Ground state of 6 logarithmic charges on the interval (−1, 3) beside 3 fixed charges

6 classical unit charges move on the interval (−1, 3), with the pair energy −ln|x − x′|. Each also has the energy U(x) = −(1/2) ln|x + 1| − 5 ln|x| − (1/2) ln|x − 3|, from a charge 1/2 fixed at −1, a charge 5 fixed at 0 and a charge 1/2 fixed at 3. Find the lowest energy E₀, and how many charges lie on each side of 0.

Bounds, including the cost of any other n, are rounded outwards (lower ones down, upper ones up). Gaps come from the printed bounds.

With the order fixed, and the number n of charges left of 0, every term is convex, so the energy lies above its tangent plane and a stationary point is that sector's minimum. Following Stieltjes, let y = Π(x − x_i). The force on x_i from the other mobile charges is y″/(2y′), and must equal U′ = −(1/2)/(x + 1) − 5/x − (1/2)/(x − 3). So (x³ − 2x² − 3x)y″ + (12x² − 22x − 30)y′ vanishes at all 6 zeros of y, and is a multiple of y. The leading power fixes the factor as 102x + λ, with λ still free.

Moving 102xy to the left leaves a tridiagonal eigenvalue problem for λ:
1 ↦ −102x
x ↦ −90x² − 22x − 30
x² ↦ −76x³ − 48x² − 66x
x³ ↦ −60x⁴ − 78x³ − 108x²
x⁴ ↦ −42x⁵ − 112x⁴ − 156x³
x⁵ ↦ −22x⁶ − 150x⁵ − 210x⁴
x⁶ ↦ −192x⁶ − 270x⁵
The leading minors of λ minus this matrix, by the three-term recursion, are
λ
λ² + 22λ − 3060
λ³ + 70λ² − 7944λ − 146880
λ⁴ + 148λ³ − 10692λ² − 947088λ + 13659840
λ⁵ + 260λ⁴ − 3476λ³ − 2799792λ² − 18058176λ + 2904698880
λ⁶ + 410λ⁵ + 26704λ⁴ − 4626552λ³ − 343723536λ² + 8549288640λ + 315225043200
λ⁷ + 602λ⁶ + 99484λ⁵ − 1043784λ⁴ − 1211374080λ³ − 40814865792λ² + 2063954027520λ + 43269296947200

The last has 7 real roots. Each gives a y with a different n, as isolating its zeros in interval arithmetic shows, so every sector is covered. Σx and E use the unrounded zeros.
λ | Σx | zeros | n | E, at least
−286.553 | −4.298 | −0.986, −0.927, −0.825, −0.688, −0.526, −0.346 | 6 | 34.1498
−211.14 | −0.87 | −0.983, −0.91, −0.786, −0.619, −0.419, 2.848 | 5 | 12.8892
−141.663 | 2.288 | −0.978, −0.887, −0.729, −0.514, 2.49, 2.906 | 4 | −2.8466
−77.548 | 5.202 | −0.971, −0.85, −0.634, 2.092, 2.635, 2.931 | 3 | −13.6099
−17.869 | 7.915 | −0.959, −0.779, 1.706, 2.294, 2.708, 2.944 | 2 | −19.7087
38.747 | 10.489 | −0.93, 1.36, 1.941, 2.41, 2.754, 2.953 | 1 | −21.244613
94.025 | 13.001 | 1.07, 1.608, 2.088, 2.49, 2.787, 2.959 | 0 | −18.0237
Each sector attains its E, so −21.244613 ≤ E₀ ≤ −21.244612, with n = 1. Any other n costs at least 1.5 more. For n = 1, y ≈ x⁶ − 10.49x⁵ + 40.71x⁴ − 65.56x³ + 17.16x² + 62.14x − 48.11.

Cluster bounds, for comparison. Averaging over all subsets of m charges, E is 30/(m(m − 1)) times the mean energy of a subset in the weaker field tU, with t = (m − 1)/5. The same equation gives a subset's minimum. The last column is the gap per pair, relative to the unit coupling.
m | t | best positions | minimum | factor | lower bound | gap
2 | 1/5 | −0.927, 2.844 | −2.12067 | 15 | −31.811 | 70%
3 | 2/5 | −0.929, 2.05, 2.908 | −5.45929 | 5 | −27.297 | 40%
4 | 3/5 | −0.929, 1.684, 2.487, 2.932 | −9.80952 | 5/2 | −24.524 | 22%
5 | 4/5 | −0.93, 1.485, 2.165, 2.663, 2.945 | −15.08528 | 3/2 | −22.628 | 9.2%